Casimir bounds for Mn₇Cr₃ as a 10-site fragment of the triangular lattice

Sites 1, 2, 4, 6, 7, 9, 10 are Mn²⁺ (s = 5/2); sites 3, 5, 8 are Cr³⁺ (s = 3/2). H = Σ J Sᵢ·Sⱼ over 15 bonds (model values, cm⁻¹):
J = 10 on 3–5, 5–8
J = 8 on 1–3, 2–3, 3–4, 4–5, 5–6, 5–9, 7–8, 8–9, 8–10
J = 1 on 1–2, 4–6, 6–9, 7–10
Bound E₀, the lowest of its 1.8×10⁷ energies, by splitting H into solvable pieces.

Bounds are rounded outwards (lower ones down, upper ones up). Gaps, the slack and its shares come from the printed numbers.

If H is a sum of pieces, E₀ is at least the sum of their lowest eigenvalues. S(A) sums the spins on the sites A, so S(A)² = Σ s(s+1) + 2Σ Sᵢ·Sⱼ. Two such spins of sizes a and b, coupled to c (written a ⊗ b → c), have S(A)·S(B) = [c(c+1) − a(a+1) − b(b+1)]/2. Images are under the 8 symmetries generated by (7 10), (1 2) and (1 7)(2 10)(3 8)(4 9).

Minimizing each bond, E₀ ≥ −4×(5/2)×(5/2 + 1) − 9×8×(3/2)×(5/2 + 1) − 2×10×(3/2)×(3/2 + 1) = −488. That would need S₅·S(3,4,6,8,9) = −2×3.75 − 3×5.25 = −23.25, below its minimum −17.25.

A star is a site with some of its neighbours. A linear program shares the couplings among stars:
  2.5 S₅·S(3,4,6,8,9) ≥ −2.5×(3/2)×(21/2 + 1) = −43.125
  7.5 S₃·S(1,2,4,5) ≥ −7.5×(3/2)×(9 + 1) = −112.5; likewise S₈·S(5,7,9,10)
  0.5 S₄·S(3,5,6) ≥ −0.5×(5/2)×(11/2 + 1) = −8.125; likewise S₉·S(5,6,8)
  5 S₅·S(4,6,9) ≥ −5×(3/2)×(15/2 + 1) = −63.75
  0.5 S₆·S(4,5,9) ≥ −0.5×(5/2)×(13/2 + 1) = −9.375
  0.5 S₁·S(2,3) ≥ −0.5×(5/2)×(4 + 1) = −6.25; likewise S₂·S(1,3), S₇·S(8,10) and S₁₀·S(7,8)
Pairs in several pieces get their full J: 2×0.5 = 1 on 1–2, 4–6; 7.5 + 0.5 = 8 on 1–3, 3–4; 7.5 + 2.5 = 10 on 3–5; 5 + 2.5 + 0.5 = 8 on 4–5, 5–6 (and pairs equivalent by symmetry). So E₀ ≥ −43.125 − 2×112.5 − 2×8.125 − 63.75 − 9.375 − 4×6.25 = −382.5. No weights do better: ⟨Sᵢ·Sⱼ⟩ = −8.75 on 1–2, 7–10; −3.75 on 1–3, 2–3, 7–8, 8–10; −5.25 on 3–4, 8–9; −2.25 on 3–5, 5–8; −4 on 4–5, 5–9; −7 on 4–6, 6–9; −4.75 on 5–6 obeys all such inequalities at this energy. But it makes S(1,2,3)² = 21.25 + 2×(−8.75 − 2×3.75) = −11.25, below its minimum 0.75.

Adding triangles:
  S₃·S(1,2,4) ≥ −(3/2)×(15/2 + 1) = −12.75; likewise S₈·S(7,9,10)
  0.5 S(1,2,3)² ≥ 0.5×(1/2)×(3/2) = 0.375; likewise S(7,8,10)²
  6 S₃·S(1,2) ≥ −6×(3/2)×(5 + 1) = −54; likewise S₈·S(7,10)
  3.5 S(3,4,5)² ≥ 3.5×(1/2)×(3/2) = 2.625; likewise S(5,8,9)²
  0.5 S(4,5,6)² ≥ 0.5×(1/2)×(3/2) = 0.375; likewise S(5,6,9)²
  3 S₅·S(3,6) ≥ −3×(3/2)×(4 + 1) = −22.5; likewise S₅·S(6,8)
Pairs in several pieces get their full J: 6 + 2×1 = 8 on 1–3; 7 + 1 = 8 on 3–4, 4–5; 7 + 3 = 10 on 3–5; 2×3 + 2×1 = 8 on 5–6 (and pairs equivalent by symmetry). Subtract the squares' s(s+1) terms, 16×3.75 + 11×8.75 = 156.25. So E₀ ≥ −2×12.75 + 2×0.375 − 2×54 + 2×2.625 + 2×0.375 − 2×22.5 − 156.25 = −328. Bicliques such as S(3,6)·S(4,5) gain nothing.

S(A)², S(B)² and S(A)·S(B) commute, so mixed pieces are solvable too, bonded or not:
  3 S₅·S(3,4,6,8,9) + 0.3 S(3,4,6,8,9)² is least at 3/2 ⊗ 15/2 → 6: 3×(−12.75) + 0.3×63.75 = −19.125
  6.5 S₃·S(1,2,4,5) + 0.65 S(1,2,4,5)² is least at 3/2 ⊗ 7 → 11/2: 6.5×(−12) + 0.65×56 = −41.6 [2 images]
  −1.3 S(1,2)·S(4,5) − 0.15 S(1,2)² + 1.1 S(4,5)² is least at 5 ⊗ 2 → 7: −1.3×10 − 0.15×30 + 1.1×6 = −10.9 [2 images]
  −0.6 S(3,4)·S(8,9) + 0.25 S(3,4)² + 0.25 S(8,9)² is least at 4 ⊗ 4 → 8: −0.6×16 + 0.25×20 + 0.25×20 = 0.4
  −S(3,8)·S(5,6) + S(5,6)² is least at 3 ⊗ 1 → 4: −3 + 2 = −1
  1.5 S₅·S(3,4,6) + 0.2 S(3,4,6)² is least at 3/2 ⊗ 11/2 → 4: 1.5×(−9.75) + 0.2×35.75 = −7.475 [2 images]
  1.5 S₃·S(1,2) ≥ −1.5×(3/2)×(5 + 1) = −13.5; likewise S₈·S(7,10)
Pairs in several pieces get their full J: 1.3 − 0.3 = 1 on 1–2; 6.5 + 1.5 = 8 on 1–3; 1.3 − 1.3 = 0 on 1–4, 1–5; 6.5 + 0.6 + 0.5 + 0.4 = 8 on 3–4; 6.5 + 3 + 1.5 − 1 = 10 on 3–5; 0.6 + 0.4 − 1 = 0 on 3–6; 0.6 − 0.6 = 0 on 3–8, 3–9, 4–9; 3 + 2.2 + 1.5 + 1.3 = 8 on 4–5; 0.6 + 0.4 = 1 on 4–6; 3 + 2 + 2×1.5 = 8 on 5–6 (and pairs equivalent by symmetry). Subtract the squares' s(s+1) terms, 6×3.75 + 8.7×8.75 = 98.625. So E₀ ≥ −19.125 − 2×41.6 − 2×10.9 + 0.4 − 1 − 2×7.475 − 2×13.5 − 98.625 = −265.3.

Any state's mean energy bounds E₀ from above. A collinear state with 3, 5, 8 down frustrates 1–2, 3–5, 4–6, 5–8, 6–9, 7–10 and gives −9×30 + 4×6.25 + 2×22.5 = −200. In a coupled state Sᵢ acts as gᵢS(A) (projection theorem), with g = 1 at first. Joining A to B adds the energy K times the product S(A)·S(B), where K = Σ J gᵢgⱼ over the bonds between them:
  Align S(1,2) to 5: g = 1/2, inner bonds 1×6.25 = 6.25.
  Align S(4,6) to 5: g = 1/2, inner bonds 1×6.25 = 6.25.
  Align S(7,9,10) to 15/2: g = 1/3, inner bonds 1×6.25 = 6.25.
  S(1,2) with S₃, 5 ⊗ 3/2 → 7/2: product (15.75 − 30 − 3.75)/2 = −9, K = 2×8×(1/2) = 8, energy −72; g scales by (30 − 9)/15.75 = 4/3 and −1/3.
  S(7,9,10) with S₈, 15/2 ⊗ 3/2 → 6: product (42 − 63.75 − 3.75)/2 = −12.75, K = 3×8×(1/3) = 8, energy −102; g scales by (63.75 − 12.75)/42 = 17/14 and −3/14.
  S(4,6) with S₅, 5 ⊗ 3/2 → 7/2: product (15.75 − 30 − 3.75)/2 = −9, K = 2×8×(1/2) = 8, energy −72; g scales by (30 − 9)/15.75 = 4/3 and −1/3.
  S(1,2,3) with S(4,5,6), 7/2 ⊗ 7/2 → 7: product (56 − 15.75 − 15.75)/2 = 12.25, K = 8×(−1/3)×(2/3) + 10×(−1/3)×(−1/3) = −2/3, energy −49/6; g scales by 1/2 and 1/2.
  S(1…6) with S(7,8,9,10), 7 ⊗ 6 → 13: product (182 − 56 − 42)/2 = 42, K = 10×(−3/14)×(−1/6) + 8×(−1/6)×(17/42) + 1×(1/3)×(17/42) = −1/21, energy −2.
So E₀ ≤ 3×6.25 − 2×72 − 102 − 49/6 − 2 = −2849/12, with S = 13.

method | certified E₀ | relative gap to −254.01
15 bonds | ≥ −488.00 | 92%
+ 64 stars | ≥ −382.50 | 51%
+ 6 triangles | ≥ −328.00 | 29%
+ 3 bicliques | ≥ −328.00 | 29%
11 pieces as above | ≥ −265.30 | 4.4%
best mixed pieces found (2 s) | ≥ −264.97 | 4.3%
SDP, ⟨O†O⟩ ≥ 0 for O linear in the spins (17 moments, <0.1 s) | ≥ −336.84 | 33%
SDP, O quadratic (290 moments, 0.5 s) | ≥ −257.58 | 1.4%
collinear | ≤ −200.00 | 21%
coupled | ≤ −237.41 | 6.5%
matrix-product state (80 multiplets kept, S = 10, 10 s) | ≤ −254.01 | 0

Uncertified ⟨Sᵢ·Sⱼ⟩, averaged over images, in the matrix-product state (coupled state in brackets): 6.25 (6.25) on 1–2, −4.31 (−4.38) on 1–3, −3.11 (−3.49) on 3–4, −0.61 (1.43) on 3–5, −2.15 (−3.67) on 4–5, −0.04 (5.96) on 4–6, −4.04 (−4.50) on 5–6. The last split's slack, −254.01 + 265.3 = 11.29, divides among its pieces by how far their means in that state (from unrounded correlations) exceed their minima:
piece | mean | minimum | share with images
1.5 S₅·S(3,4,6) + 0.2 S(3,4,6)² | −6.24 | −7.475 | 22%
−1.3 S(1,2)·S(4,5) − 0.15 S(1,2)² + 1.1 S(4,5)² | −9.86 | −10.9 | 18%
−S(3,8)·S(5,6) + S(5,6)² | 0.8 | −1 | 16%
3 S₅·S(3,4,6,8,9) + 0.3 S(3,4,6,8,9)² | −17.53 | −19.125 | 14%
6.5 S₃·S(1,2,4,5) + 0.65 S(1,2,4,5)² | −40.94 | −41.6 | 12%
1.5 S₃·S(1,2) | −12.93 | −13.5 | 10%
−0.6 S(3,4)·S(8,9) + 0.25 S(3,4)² + 0.25 S(8,9)² | 1.27 | 0.4 | 8%